A two-dimensional donor in a 60° sector with a Neumann wall: Temple and Lehmann bounds

In effective atomic units, H = −½∇² − 1/r acts in the 2D continuum region r < 12, 0 < φ < π/3, with ∂ψ/∂r = 0 at r = 12 and ψ = 0 on the flat part of the boundary. Enclose E, the second level with the angular factor sin 3φ. Levels are counted within that sector.

Bounds, including intermediate ones, are rounded outwards (lower ones down, upper ones up). Gaps and percentages come from the printed numbers.

If E < ρ ≤ E₃, the third level, then (H − E)(H − ρ) ≥ 0. That gives Temple's E ≥ ⟨H⟩ − variance/(ρ − ⟨H⟩) whenever ⟨H⟩ < ρ. A polynomial with two nodes whose local energy Hψ/ψ is proved to exceed 0.268 shows that E₃ does too. Rounding down, take ρ = 0.26.

The angular factor is an eigenfunction of the angular Laplacian with eigenvalue −9. Put r = 12x and write the radial function as r³ f(x). On 0 < x < 1,
  Hf = [−x f″ − 7f′ − 24f]/(288x).
The measure is x⁷ dx, and f needs f′(1) = −3f(1). The first three basis functions are
  f₁ = 4 − 3x,  Hf₁ = −(25/96)/x + 1/4
  f₂ = 5x − 4x²,  Hf₂ = −(35/288)/x − 7/36 + (1/3)x
  f₃ = 6x² − 5x³,  Hf₃ = −1/3 − (1/32)x + (5/12)x²
i, j | ⟨fᵢ, fⱼ⟩ | ⟨fᵢ, Hfⱼ⟩ | ⟨Hfᵢ, Hfⱼ⟩
1, 1 | 7/30 | −17/1792 | 199/387072
1, 2 | 211/990 | −281/34560 | 83/165888
2, 2 | 13/66 | −7681/1140480 | 431/829440
1, 3 | 43/220 | −223/31680 | 2293/4644864
2, 3 | 313/1716 | −533/95040 | 60167/109486080
3, 3 | 31/182 | −1217/274560 | 1897/3041280

The 2×2 secular equation 2112768ε² − 101970ε − 8767 = 0 has roots −0.044656 and 0.092921 (rounded up), so E ≤ 0.092921. Lehmann's vector, which maximizes the Temple bound, is near
  f = 8f₁ − 9f₂ = 32 − 69x + 36x²,
  Hf = −(95/96)/x + 15/4 − 3x,
with ⟨H⟩ = 5371/58240 ≈ 0.0922 and variance 0.006445. Subtracting 0.006445/0.1678 ≈ 0.0384 gives E ≥ 0.0538.
The 3×3 secular equation ε³ − 0.356184ε² + 0.00534384ε + 0.00105556 ≈ 0 has roots −0.045061, 0.070913 and 0.33034 (rounded up), so E ≤ 0.070913. Lehmann's vector is near
  f = 20f₁ − 35f₂ + 14f₃ = 80 − 235x + 224x² − 70x³,
  Hf = −(275/288)/x + 257/36 − (581/48)x + (35/6)x²,
with ⟨H⟩ ≈ 0.072709 and variance 5.077e-4. Subtracting 5.077e-4/0.1873 ≈ 0.002711 gives E ≥ 0.06999.

More polynomials close the gap, which is given relative to Δ = E₃ − E ≈ 0.199:
functions | Ritz upper | Temple with Ritz's vector | Lehmann lower | gap/Δ | seconds
2 | 0.093 | 0.053 | 0.054 | 0.20 | 0.002
3 | 0.07092 | 0.06849 | 0.07006 | 0.0043 | 0.003
4 | 0.0702085 | 0.0702051 | 0.0702061 | 1.2e-5 | 0.004
5 | 0.0702085 | 0.0702044 | 0.0702061 | 1.2e-5 | 0.007
7 | 0.07020797787 | 0.07020797729 | 0.07020797743 | 2.2e-9 | 0.008

At ρ = 0.26, raising the lower bound from 0.07006 to 0.07020797743 closes 17% of the 3-function gap.

Local-energy bounds on the same level as the outer wall moves:
outer wall's r | lower | upper
8.4 | 0.23953 | 0.23954
10.8 | 0.10624 | 0.10625
12 | 0.07020 | 0.07021
15.6 | 0.01297 | 0.01298